Bounds without integrals for a linear rotor in an axial field

(a) A linear rotor has H = L² + V with V = −16 cos²θ − 2 cos⁴θ, in units of its rotational constant. E₀ is its lowest energy. Enclose E₀ between the extremes of local energies.
(b) As in (a), with V = −16 cos²θ − 6 cos⁴θ.
(c) As in (a), with V = −16 cos²θ − 16 cos⁴θ.

Bounds are rounded outwards (lower ones down, upper ones up). Gaps and percentages come from the rounded numbers as printed.

(a) The ground state has no node, so work among functions of θ alone. Here ∇²ψ = ψ″ + ψ′ cot θ, with weight sin θ. With c = cos θ ∈ [−1, 1], V = −2c⁴ − 16c².

The positive function φ = exp(−∫W dθ) has the local energy U = Hφ/φ = V + div W − W², where div W = W′ + W cot θ. Barta's inequality gives E₀ ≥ inf U. If φ has finite energy, its energy is an average of U, so E₀ ≤ sup U too.

With W = ac sin θ, U = (a² − 2)c⁴ + (−a² + 3a − 16)c² − a, and inf U is largest near a = 3.77. For W = 4c sin θ,
  div W = 12c² − 4 and W² = 16c² − 16c⁴
  U = 14c⁴ − 20c² − 4
  U + 78/7 = 14c⁴ − 20c² + 50/7 = 14(c² − 5/7)² ≥ 0
so E₀ ≥ −78/7 > −11.15.

The same form can make sup U small instead. For W = 6c sin θ,
  div W = 18c² − 6 and W² = 36c² − 36c⁴
  U = 34c⁴ − 34c² − 6
  −6 − U = 34c² − 34c⁴ = 34c²(1 − c²) ≥ 0
so E₀ ≤ −6. Here φ is smooth and bounded.

With W = (bc³ + ac) sin θ, U = b²c⁸ + (2ab − b²)c⁶ + (a² − 2ab + 5b − 2)c⁴ + (−a² + 3a − 3b − 16)c² − a, and inf U is largest near a = 5.33 and b = −1.63. For W = (43c/8 − 27c³/16) sin θ,
  div W = −135c⁴/16 + 339c²/16 − 43/8 and W² = −729c⁸/256 + 5373c⁶/256 − 1505c⁴/32 + 1849c²/64
  U = 729c⁸/256 − 5373c⁶/256 + 1171c⁴/32 − 1517c²/64 − 43/8
  U + 85/8 = (1 − c²)[(c² − 2/3)²(203/32 − 729c²/256) + 8(c² − 419/768)² + 1213/24576] ≥ 0
so E₀ ≥ −85/8 > −10.63.

The same form can make sup U small instead. For W = (9c − 5c³) sin θ,
  div W = −25c⁴ + 42c² − 9 and W² = −25c⁸ + 115c⁶ − 171c⁴ + 81c²
  U = 25c⁸ − 115c⁶ + 144c⁴ − 55c² − 9
  −9 − U = −25c⁸ + 115c⁶ − 144c⁴ + 55c² = c²(c² − 4/5)²(43 − 25c²) + 32c²(c² − 37/40)² + c²/10 ≥ 0
so E₀ ≤ −9. Here φ is smooth and bounded.

So −10.63 ≤ E₀ ≤ −9.00, a gap of 21% of the zero-point energy (7.64). Numerically (uncertified) E₀ ≈ −10.362. On the same scale the lower bounds −11.15 and −10.63 miss it by 10% and 3.5%, and the upper bounds −6.00 and −9.00 by 57% and 18%.

(b) With c = cos θ ∈ [−1, 1], V = −6c⁴ − 16c².

With W = ac sin θ, U = (a² − 6)c⁴ + (−a² + 3a − 16)c² − a, and inf U is largest near a = 4.48. For W = (9c/2) sin θ,
  div W = 27c²/2 − 9/2 and W² = 81c²/4 − 81c⁴/4
  U = 57c⁴/4 − 91c²/4 − 9/2
  U + 68/5 = 57c⁴/4 − 91c²/4 + 91/10 = (455/32)(c² − 4/5)² + c⁴/32 ≥ 0
so E₀ ≥ −68/5 = −13.6.

The same form can make sup U small instead. For W = 7c sin θ,
  div W = 21c² − 7 and W² = 49c² − 49c⁴
  U = 43c⁴ − 44c² − 7
  −7 − U = 44c² − 43c⁴ = c²(44 − 43c²) ≥ 0
so E₀ ≤ −7. Here φ is smooth and bounded.

With W = (bc³ + ac) sin θ, U = b²c⁸ + (2ab − b²)c⁶ + (a² − 2ab + 5b − 6)c⁴ + (−a² + 3a − 3b − 16)c² − a, and inf U is largest near a = 6.08 and b = −1.65. For W = (37c/6 − 7c³/4) sin θ,
  div W = −35c⁴/4 + 95c²/4 − 37/6 and W² = −49c⁸/16 + 1183c⁶/48 − 1073c⁴/18 + 1369c²/36
  U = 49c⁸/16 − 1183c⁶/48 + 1615c⁴/36 − 545c²/18 − 37/6
  U + 79/6 = (1 − c²)[(c² − 2/3)²(27/2 − 49c²/16) + 4(c² − 1/2)² + c²/12] ≥ 0
so E₀ ≥ −79/6 > −13.17.

The same form can make sup U small instead. For W = (12c − 7c³) sin θ,
  div W = −35c⁴ + 57c² − 12 and W² = −49c⁸ + 217c⁶ − 312c⁴ + 144c²
  U = 49c⁸ − 217c⁶ + 271c⁴ − 103c² − 12
  −67/6 − U = −49c⁸ + 217c⁶ − 271c⁴ + 103c² + 5/6 = (c² − 9/10)²[c²(644/5 − 49c²) + 2/175] + (363/700)(c² − 208/165)² ≥ 0
so E₀ ≤ −67/6 < −11.16. Here φ is smooth and bounded.

So −13.17 ≤ E₀ ≤ −11.16, a gap of 22% of the zero-point energy (9.08). Numerically (uncertified) E₀ ≈ −12.923. On the same scale the lower bounds −13.60 and −13.17 miss it by 7.5% and 2.7%, and the upper bounds −7.00 and −11.16 by 65% and 19%.

(c) With c = cos θ ∈ [−1, 1], V = −16c⁴ − 16c².

With W = ac sin θ, U = (a² − 16)c⁴ + (−a² + 3a − 16)c² − a, and inf U is largest near a = 6.01. For W = 6c sin θ,
  div W = 18c² − 6 and W² = 36c² − 36c⁴
  U = 20c⁴ − 34c² − 6
  U + 409/20 = 20c⁴ − 34c² + 289/20 = 20(c² − 17/20)² ≥ 0
so E₀ ≥ −409/20 = −20.45.

The same form can make sup U small instead. For W = 10c sin θ,
  div W = 30c² − 10 and W² = 100c² − 100c⁴
  U = 84c⁴ − 86c² − 10
  −10 − U = 86c² − 84c⁴ = c²(86 − 84c²) ≥ 0
so E₀ ≤ −10. Here φ is smooth and bounded.

With W = (bc³ + ac) sin θ, U = b²c⁸ + (2ab − b²)c⁶ + (a² − 2ab + 5b − 16)c⁴ + (−a² + 3a − 3b − 16)c² − a, and inf U is largest near a = 7.79 and b = −1.81. For W = (47c/6 − 28c³/15) sin θ,
  div W = −28c⁴/3 + 291c²/10 − 47/6 and W² = −784c⁸/225 + 7364c⁶/225 − 16309c⁴/180 + 2209c²/36
  U = 784c⁸/225 − 7364c⁶/225 + 11749c⁴/180 − 8687c²/180 − 47/6
  U + 301/15 = (1 − c²)[(c² − 3/4)²(3604/225 − 784c²/225) + 8(c² − 5/8)² + (59/600 − 37c²/900)] ≥ 0
so E₀ ≥ −301/15 > −20.07.

The same form can make sup U small instead. For W = (35c/2 − 11c³) sin θ,
  div W = −55c⁴ + 171c²/2 − 35/2 and W² = −121c⁸ + 506c⁶ − 2765c⁴/4 + 1225c²/4
  U = 121c⁸ − 506c⁶ + 2481c⁴/4 − 947c²/4 − 35/2
  −35/2 − U = −121c⁸ + 506c⁶ − 2481c⁴/4 + 947c²/4 = c²(c² − 5/6)²(54221/402 − 121c²) + (22707/134)c²(c² − 1439/1566)² ≥ 0
so E₀ ≤ −35/2 = −17.5. Here φ is smooth and bounded.

So −20.07 ≤ E₀ ≤ −17.50, a gap of 21% of the zero-point energy (12.1). Numerically (uncertified) E₀ ≈ −19.881. On the same scale the lower bounds −20.45 and −20.07 miss it by 4.7% and 1.6%, and the upper bounds −10.00 and −17.50 by 82% and 20%.